Order of two Bloch levels at Γ in a rectangular lattice with plane group p2mg

A particle in the infinite continuum has H = −∇² + V, with

V = 0.5 C₁ − 0.4 C₂
C₁ = cos y
C₂ = sin x sin y

The coordinates are the phases bᵢ·r of the cell's reciprocal basis, so ∇² = ∂x² + 1.5∂y², with energies in units of ħ²b₁²/2m. Reciprocal vectors G = (h, j) have integer entries, and |G|² = h² + 1.5j².

At Bloch vector k = (0, 0), sector A is odd under (x, y) → (−x + π, y) and (x + π, −y). Sector B is even under (−x + π, y), and odd under (x + π, −y). Bound their lowest levels, E_A and E_B, and Δ = E_B − E_A.

Bounds are rounded outwards (lower ones down, upper ones up). Percentages and bounds on Δ come from the printed numbers.

Term by term V ≥ −(0.5×1 + 0.4×1) = −0.9, and subdividing the cell proves V ≥ v = −0.641.

Sector A has symmetrized waves of kinetic energy 1, 2.5, 5.5, …, of which five are needed.

function | kinetic energy t | mean square
f₁ = cos x | 1 | 1/2
f₂ = cos x cos y | 2.5 | 1/4
f₃ = sin 2x sin y | 5.5 | 1/4
f₄ = cos x cos 2y | 7 | 1/4
f₅ = sin 2x sin 2y | 10 | 1/4

C₁f₁ = f₂
C₂f₁ = (1/2) f₃
Vf₁ = 0.5 f₂ − 0.2 f₃
C₁f₂ = (1/2) f₁ + (1/2) f₄
C₂f₂ = (1/4) f₅
Vf₂ = 0.25 f₁ + 0.25 f₄ − 0.1 f₅

So f₁ has energy θ = 1, and squared couplings (after normalization) w₂ = 0.5²/2 = 0.125 and w₃ = 0.2²/2 = 0.02. Orthogonal to f₁ and f₂, H ≥ t + v ≥ 5.5 − 0.641 = 4.859. So E = 0.915 is a lower bound if the Schur complement of H − E on f₁ and f₂ is nonnegative. Each other function lowers that by at most the product of its couplings over t + v − E, which leaves 1/2 × [[a, b], [b, c]], with
a = 0.085 − 0.02/3.944 ≥ 0.0799
c = 0.7925 − 0.03125/5.444 − 0.005/8.444 ≥ 0.7861
b = 0.25
As a > 0 and ac ≥ b², E_A ≥ 0.915. From above, f₁ + u f₂ has energy (1 + 0.5 u + 1.25 u²)/(1 + 0.5 u²), and u = −0.32 gives E_A ≤ 0.921.

Sector B starts at t = 1, 1.5, 2.5, …, of which seven are needed.

function | t | mean square
g₁ = sin x | 1 | 1/2
g₂ = sin y | 1.5 | 1/2
g₃ = sin x cos y | 2.5 | 1/4
g₄ = cos 2x sin y | 5.5 | 1/4
g₅ = sin 2y | 6 | 1/2
g₆ = sin x cos 2y | 7 | 1/4
g₇ = cos 2x sin 2y | 10 | 1/4

C₁g₁ = g₃
C₂g₁ = (1/2) g₂ − (1/2) g₄
Vg₁ = −0.2 g₂ + 0.5 g₃ + 0.2 g₄
C₁g₃ = (1/2) g₁ + (1/2) g₆
C₂g₃ = (1/4) g₅ − (1/4) g₇
Vg₃ = 0.25 g₁ − 0.1 g₅ + 0.25 g₆ + 0.1 g₇

Here θ = 1, and w₂ = 0.2² = 0.04, w₃ = 0.5²/2 = 0.125 and w₄ = 0.2²/2 = 0.02. Keeping g₁ and g₃, with E = 0.689 below 1.5 − 0.641:
a = 0.311 − 0.04/0.17 − 0.02/4.17 ≥ 0.0709
c = 0.9055 − 0.01/4.67 − 0.03125/5.67 − 0.005/8.67 ≥ 0.8972
b = 0.25
As a > 0 and ac ≥ b², E_B ≥ 0.689. From above, g₁ + u g₃ has energy (1 + 0.5 u + 1.25 u²)/(1 + 0.5 u²), and u = −0.32 gives E_B ≤ 0.921.

So far −0.232 ≤ Δ ≤ 0.006, which leaves the order open. Now let P project on a sector's n functions of least kinetic energy, listed above or not. Ritz's upper bound ignores the rest. Schur's lower bound keeps the couplings to them, but lowers V to −0.641 among them. Aronszajn's lowers W = V + 0.641 ≥ 0 to WP(PWP)⁻¹PW, and also bounds the second level, which Temple's inequality needs.

sector | n | Ritz (upper) | Schur | Aronszajn | Temple | (upper − best lower)/splitting | time
A | 1 | 1.00 | 0.86 | 0.88 | 0.87 | 197% | 3 ms
A | 3 | 0.91669 | 0.91609 | 0.91610 | 0.91454 | 0.97% | 3 ms
A | 7 | 0.9161526 | 0.9161514 | 0.9161514 | 0.9161434 | 0.0020% | 3 ms
B | 1 | 1.00 | 0.67 | 0.73 | −2.59 | 443% | 3 ms
B | 3 | 0.8612 | 0.8543 | 0.8546 | 0.8194 | 11% | 3 ms
B | 7 | 0.855322 | 0.855230 | 0.855232 | 0.854173 | 0.15% | 3 ms
B | 16 | 0.85523664 | 0.85523663 | 0.85523663 | 0.85523660 | 1.6×10⁻⁵% | 3 ms

Hence −0.06091597 ≤ Δ ≤ −0.06091476, and B is lower. Among all the levels at this k (uncertified), E_A is band 3 and E_B is band 2.

First-order perturbation theory gives Δ = 0, missing the splitting. Second order gives 1 − 0.125/1.5 − 0.02/4.5 ≈ 0.9122 for A, which is provably too low, by about 6.5% of |Δ|. For B it gives 1 − 0.04/0.5 − 0.125/1.5 − 0.02/4.5 ≈ 0.8322, which is provably too low, by about 38% of |Δ|.

Against E_B ≈ 0.85523664, at n = 7 the Ritz value, 0.85532184, is 0.00008520 too high and the Schur bound, 0.85523047, is 0.00000617 too low. The omitted part of the state has mean kinetic energy 10.1 and mean potential −0.03 (uncertified), where the bound assumes −0.641. Giving every omitted function the least of their kinetic energies, 10, makes the Schur bound 0.85522893, which multiplies its error by 1.2. Using the floor −0.9 instead makes the Schur bound 0.85522762, which multiplies its error by 1.5.